The monomer–dimer gas on the kagome lattice with two types of bond

The infinite kagome lattice has sites A, B and C in each cell (r₁,r₂). With a bare letter meaning cell 0, the bonds of type 1 are the translates of A–B, A–C and B–C; those of type 2 are the translates of A–B(−1,0), A–C(0,−1) and B–C(1,−1). Dimers cover bonds, no two sharing a site, with activity z on type 1 and 2z on type 2, where z = 1. Bound the pressure p = lim (ln Z)/N per site.

Bounds are rounded outwards (lower ones down, upper ones up). Gaps and percentages come from the printed numbers.

By Heilmann–Lieb the matching polynomial's roots are real, with squares x ≤ 4×5 = 20, as a path continues along bonds of total weight at most 5. So p is the mean of g(x) = ½ ln(1 + x), whose derivatives alternate in sign. By Godsil, ⟨xᵏ⟩ counts closed walks of length 2k on the tree of self-avoiding paths, each outward step weighted by its activity over z.

From any site, the paths of 1, 2, … steps weigh 6, 26, 96, 384, 1488, and the closed walks of 2, 4, … steps 6, 6² + 2×5 + 2×2×4 = 62, 6³ + 2×6×26 + 2×5² + 2×2×4² + 96 = 738, then 9430 and 125826.
With two rings of 3 bonds per cell, of total weight 9, the mean first departs from that on the tree of all non-reversing paths at k = 3: 756 − 6×9/3 = 738.

For k = 0, 1, …, the moments mₖ = ⟨xᵏ⟩ begin 1, 6, 62, 738, 9430, 125826, 1728614, 24251394. The means of (20 − x)xᵏ begin 14, 58, 502, 5330, 62774, 787906.

A Gauss, Radau or Lobatto rule replaces the spectrum by a few weighted nodes with the same moments up to order K, fixing none, one or both ends of x's range as nodes. The others are the roots of a polynomial that is orthogonal under the weight which vanishes at those ends. The rule integrates a Hermite interpolant of g, whose remainder has one sign, so rules with a node at 0 give lower bounds and the others upper bounds.
K = 1: Lobatto gives (7/10) g(0) + (3/10) g(20), so p ≥ 0.456.
   Gauss gives g(6), so p ≤ 0.973.
K = 2: Radau gives (13/31) g(0) + (18/31) g(31/3), so p ≥ 0.704.
   Radau gives (98/111) g(29/7) + (13/111) g(20) ≈ 0.7229 + 0.1783, so p ≤ 0.902.
K = 3: Lobatto gives (458/1255) g(0) + 0.5907 g(251/29) + (73/1645) g(20) ≈ 0 + 0.6697 + 0.0676, so p ≥ 0.737.
   Gauss, from the roots of 13x² − 183x + 292, gives 0.5998 g(1.835) + 0.40022 g(12.242) ≈ 0.3125 + 0.5170, so p ≤ 0.830.
K = 4: Radau, from the roots of 73x² − 1353x + 5002, gives (705/2501) g(0) + 0.4376 g(5.101) + 0.2805 g(13.43) ≈ 0 + 0.396 + 0.374, so p ≥ 0.770.
   Radau, from the roots of 229x² − 2844x + 3571, gives 0.5392 g(1.417) + 0.4424 g(11.00) + 0.01841 g(20) ≈ 0.238 + 0.550 + 0.028, so p ≤ 0.816.
K = 5: Lobatto, from the roots of 3571x² − 60327x + 193978, gives 0.2602 g(0) + 0.4065 g(4.320) + 0.32625 g(12.573) + 0.007093 g(20) ≈ 0 + 0.3397 + 0.4254 + 0.0108, so p ≥ 0.775.
   Gauss, from the roots of 235x³ − 5231x² + 28426x − 19664, gives 0.4246 g(0.8074) + 0.3639 g(7.349) + 0.2115 g(14.10) ≈ 0.126 + 0.386 + 0.287, so p ≤ 0.799.
K = 6: Radau, from the roots of 1229x³ − 32449x² + 243038x − 451744, gives 0.21772 g(0) + 0.31825 g(2.785) + 0.29896 g(9.075) + 0.16507 g(14.54) ≈ 0 + 0.212 + 0.345 + 0.226, so p ≥ 0.783.
   Radau, from the roots of 14019x³ − 290759x² + 1431258x − 840944, gives 0.3965 g(0.6778) + 0.35066 g(6.548) + 0.25007 g(13.514) + 0.0027745 g(20) ≈ 0.1026 + 0.3544 + 0.3345 + 0.0042, so p ≤ 0.796.

Gaps are relative to the last row's midpoint, p ≈ 0.789, and some odd K are skipped.
K | p ≥ | p ≤ | gap/p
6 | 0.783 | 0.796 | 1.6%
7 | 0.7851 | 0.7917 | 0.84%
8 | 0.7874 | 0.7909 | 0.44%
10 | 0.7885 | 0.7897 | 0.15%
12 | 0.78887 | 0.78922 | 0.044%
14 | 0.78896 | 0.78908 | 0.015%
These rules and 14 exact moments took 0.2 s. The Mayer series begins 3 − 31/2 + 123 − 4715/4 ≈ −1068, with growing terms. At K = 8, knowing only x ≤ 40 gives p ≤ 0.7914, and having no ceiling p ≤ 0.7917, which multiply the gap by 1.1 and 1.2.

The covered share of the sites is ρ = ⟨zx/(1 + zx)⟩. Its derivatives in x alternate too, and the rules without the top node are Padé approximants. These are the first few.
ρ ≤ 6z/(1 + 6z) ≤ 0.8572
ρ ≥ 18z/(3 + 31z) ≥ 0.5294
ρ ≤ (78z + 292z²)/(13 + 183z + 292z²) ≤ 0.7582
ρ ≥ (438z + 3592z²)/(73 + 1353z + 5002z²) ≥ 0.6269
ρ ≤ (1410z + 16816z² + 19664z³)/(235 + 5231z + 28426z² + 19664z³) ≤ 0.7075
K = 14 gives 0.67718 ≤ ρ ≤ 0.67798. The Bethe approximation, which ignores rings, gives p ≈ 0.8008, and that lies 1.5% of p above the upper bound.